From DQ towards DQG, one inequality at a time: AlH₃⁻ with Al–H1 at 2 Å, (7e, 7o)

The model geometry is C3v, with these bond lengths in Å: each Al–H 1.65. Angle: H1–Al–H2 111°. From there Al–H1 is set to 2 Å, the pieces moving rigidly. H is the Coulomb Hamiltonian of 7 electrons in the 7 natural orbitals of a ²A′ CASSCF/cc-pVDZ solution, with 5 inner orbitals (4 a′, 1 a″) kept full. This finite model is defined by its integrals in double precision, and its lower bounds say nothing about the continuum.

Orbitals (Cs labels; main atomic weights):
1 (a′): σ(Al–H2, Al–H3); H2/H3 1s 50%, Al 3s 42%
2 (a″): σ(Al–H2, Al–H3); H2/H3 1s 64%, Al 3p 35%
3 (a′): σ(Al–H1); H1 1s 59%, Al 3p 31%
4 (a′): on Al; Al 3p 74%, Al 3s 18%
5 (a′): σ*(Al–H1); Al 3p 31%, H1 1s 31%, Al 3s 24%
6 (a′): σ*(Al–H); Al 3p 45%, H2/H3 1s 31%
7 (a″): σ*(Al–H2, Al–H3); Al 3p 56%, H2/H3 1s 34%, non-valence 10%

The determinant Φ with occupations |2221000⟩ and unpaired spins up lies at −243.6050 hartree. E is H's lowest doublet eigenvalue, in millihartree (mEh) from there, and −E will be called the correlation energy. Starting from the DQ lower bound, how much does each short violated inequality of type G buy?

Energy bounds are rounded outwards (lower ones down, upper ones up). The gaps and percentages that follow come from the printed numbers.

⟨H⟩ is linear in the one- and two-electron density matrices (the moments), so its minimum under conditions that every state obeys is a lower bound, here certified in interval arithmetic. The minimizing moments are called the optimum. With annihilators a, occupations n = a†a and their total N, ⟨B†B⟩ ≥ 0 for any linear combination B of monomials aa (D), a†a† (Q) or a†a (G). With S_z = S = 1/2, the sum rules are ⟨X(N↑ − 4)⟩ = ⟨X(N↓ − 3)⟩ = ⟨XS₊⟩ = 0 for X = 1 or a†a.

Full CI (404 ²A′ functions) gives a state Ψ with the leading weights |2221000⟩ 0.958, |2201200⟩ 0.013, |1121011⟩ 0.0049, |2021002⟩ 0.0026, |2201110⟩ 0.0025, |1121101⟩ 0.0024 and occupations 1.983, 1.974, 1.960, 1.002, 0.041, 0.022, 0.018. Ψ proves E ≤ −45.53 and is numerically exact, so a lower bound's gap to that is its own slack. DQ gives E ≥ −70.6, a gap of 55% of the correlation energy, and DQG gives E ≥ −48.35 (6.2%, in 0.5 s). Each step below finds a few monomials that expose a violation in the last optimum, imposes the condition on all their combinations (a small block of its matrix), and minimizes again. Progress is given as a share of the way from DQ to DQG. Moments are uncertified, and those of the DQ optimum include the occupations 1.972, 1.965, 1.960, 1.009, 0.038, 0.029, 0.027.

Step 1. The optimum violates G on orbitals 1, 2 [σ(Al–H2, Al–H3)]. Take B₁ = a†₂↑a₁↓ and B₂ = a†₁↑a₂↓.
rounded mean of | Ψ | DQ
B₁†B₁ = n₁↓(1−n₂↑) = n₁↓ − n₁↓n₂↑ | 0.008 | −0.002
B₂†B₂ = (1−n₁↑)n₂↓ = n₂↓ − n₁↑n₂↓ | 0.004 | −0.004
B₁†B₂ = a†₁↓a₂↑a†₁↑a₂↓ = −a†₁↑a†₁↓a₂↓a₂↑ | −0.005 | −0.011
The last column's −0.004 for B₂ is already impossible, and the cross term makes it worse. For B = B₁ + B₂, ⟨B†B⟩ = −0.002 − 0.004 − 2×0.011 = −0.028, against 0.002 in Ψ. Then E ≥ −69.8, up by 0.8, and 3.6% of the way.

Step 2. The optimum violates G on orbitals 6 [σ*(Al–H)] and 7 [σ*(Al–H2, Al–H3)]. Take B₁ = a†₆↑a₇↓ and B₂ = a†₇↑a₆↓.
rounded mean of | Ψ | after step 1
B₁†B₁ = (1−n₆↑)n₇↓ = n₇↓ − n₆↑n₇↓ | 0.005 | −0.003
B₂†B₂ = n₆↓(1−n₇↑) = n₆↓ − n₆↓n₇↑ | 0.007 | −0.003
B₁†B₂ = a†₇↓a₆↑a†₇↑a₆↓ = −a†₇↑a†₇↓a₆↓a₆↑ | −0.004 | −0.010
The last column's −0.003 for B₁ is already impossible, and the cross term makes it worse. For B = B₁ + B₂, ⟨B†B⟩ = −0.003 − 0.003 − 2×0.010 = −0.026, against 0.004 in Ψ. Then E ≥ −68.8, up by 1.0, and 8.1% of the way.

Step 3. The optimum violates G on orbital 3 [σ(Al–H1)]. For B = a†₃↑a₃↓, B†B = (1−n₃↑)n₃↓ = n₃↓ − n₃↑n₃↓ has the mean 0.002 in Ψ, but −0.010 in that optimum. Then E ≥ −67.7, up by 1.1, and 13% of the way.

Step 4. The optimum violates G on orbitals 3 [σ(Al–H1)] and 4 [on Al]. For B = a†₄↑a₃↓, B†B = n₃↓(1−n₄↑) = n₃↓ − n₃↓n₄↑ has the mean 0.001 in Ψ, but −0.006 in that optimum. Then E ≥ −67.5, up by 0.2, and 14% of the way.

Step 5. The optimum violates G on orbitals 1 [σ(Al–H2, Al–H3)] and 3 [σ(Al–H1)]. For B = a†₁↑a₃↓, B†B = (1−n₁↑)n₃↓ = n₃↓ − n₁↑n₃↓ has the mean 0.007 in Ψ, but −0.005 in that optimum. Then E ≥ −67.4, up by 0.1, and 14% of the way.

Step 6. The optimum violates G on orbitals 6 [σ*(Al–H)] and 7 [σ*(Al–H2, Al–H3)]. Take B₁ = a†₆↓a₇↓ and B₂ = a†₆↑a₇↑.
rounded mean of | Ψ | after step 5
B₁†B₁ = (1−n₆↓)n₇↓ = n₇↓ − n₆↓n₇↓ | 0.008 | 0.004
B₂†B₂ = (1−n₆↑)n₇↑ = n₇↑ − n₆↑n₇↑ | 0.010 | −0.002
B₁†B₂ = a†₇↓a₆↓a†₆↑a₇↑ = −a†₆↑a†₇↓a₇↑a₆↓ | 0.003 | 0.007
The last column's −0.002 for B₂ is already impossible, and the cross term makes it worse. For B = B₁ − B₂, ⟨B†B⟩ = 0.004 − 0.002 − 2×0.007 = −0.012, against 0.012 in Ψ. Then E ≥ −67.3, up by 0.1, and 15% of the way.

Step 7. The optimum violates G on orbital 7 [σ*(Al–H2, Al–H3)]. For B = a†₇↑a₇↓, B†B = (1−n₇↑)n₇↓ = n₇↓ − n₇↑n₇↓ has the mean 0.005 in Ψ, but −0.005 in that optimum. Then E ≥ −66.9, up by 0.4, and 17% of the way.

Step 8. The optimum violates G on orbitals 6 [σ*(Al–H)] and 7 [σ*(Al–H2, Al–H3)]. Take B₁ = a†₇↑a₇↓ and B₂ = a†₆↑a₆↓.
rounded mean of | Ψ | after step 7
B₁†B₁ = (1−n₇↑)n₇↓ = n₇↓ − n₇↑n₇↓ | 0.005 | 0.000
B₂†B₂ = (1−n₆↑)n₆↓ = n₆↓ − n₆↑n₆↓ | 0.006 | −0.001
B₁†B₂ = a†₇↓a₇↑a†₆↑a₆↓ = a†₆↑a†₇↓a₇↑a₆↓ | −0.003 | −0.006
The last column's −0.001 for B₂ is already impossible, and the cross term makes it worse. For B = B₁ + B₂, ⟨B†B⟩ = 0.000 − 0.001 − 2×0.006 = −0.013, against 0.005 in Ψ. Then E ≥ −66.2, up by 0.7, and 20% of the way.

Step 9. The optimum violates G on orbital 2 [σ(Al–H2, Al–H3)]. For B = a†₂↑a₂↓, B†B = (1−n₂↑)n₂↓ = n₂↓ − n₂↑n₂↓ has the mean 0.005 in Ψ, but −0.005 in that optimum. Then E ≥ −66.0, up by 0.2, and 21% of the way.

Step 10. The optimum violates G on orbitals 1, 2 [σ(Al–H2, Al–H3)]. Take B₁ = a†₂↑a₂↓ and B₂ = a†₁↑a₁↓.
rounded mean of | Ψ | after step 9
B₁†B₁ = (1−n₂↑)n₂↓ = n₂↓ − n₂↑n₂↓ | 0.005 | 0.000
B₂†B₂ = (1−n₁↑)n₁↓ = n₁↓ − n₁↑n₁↓ | 0.005 | 0.000
B₁†B₂ = a†₂↓a₂↑a†₁↑a₁↓ = a†₁↑a†₂↓a₂↑a₁↓ | −0.004 | −0.006
In the last column B₁ has a mean square of about zero, which by Cauchy–Schwarz leaves no room for such a cross term. For B = B₁ + B₂, ⟨B†B⟩ = 0.000 + 0.000 − 2×0.006 = −0.012, against 0.002 in Ψ. Then E ≥ −65.4, up by 0.6, and 23% of the way.

Some later steps, taken in the same way:
step | type | the block's lowest eigenvalue | E ≥ | of the way | gap over −E
15 | G | −0.0053 | −64.6 | 27% | 42%
20 | G | −0.0060 | −64.3 | 28% | 41%
30 | G | −0.0024 | −63.7 | 31% | 40%
40 | G | −0.0022 | −62.9 | 35% | 38%

At step 10, withdrawing the block of step 1, 2, 3, 4, 5, 6, 7, 8, 9 or 10 would cost 1.2, 1.7, 1.6, 0.1, 0.1, under 0.1, under 0.1, 0.6, under 0.1 or 0.6 mEh. After step 40, the whole matrix still has an eigenvalue of −0.062 in G.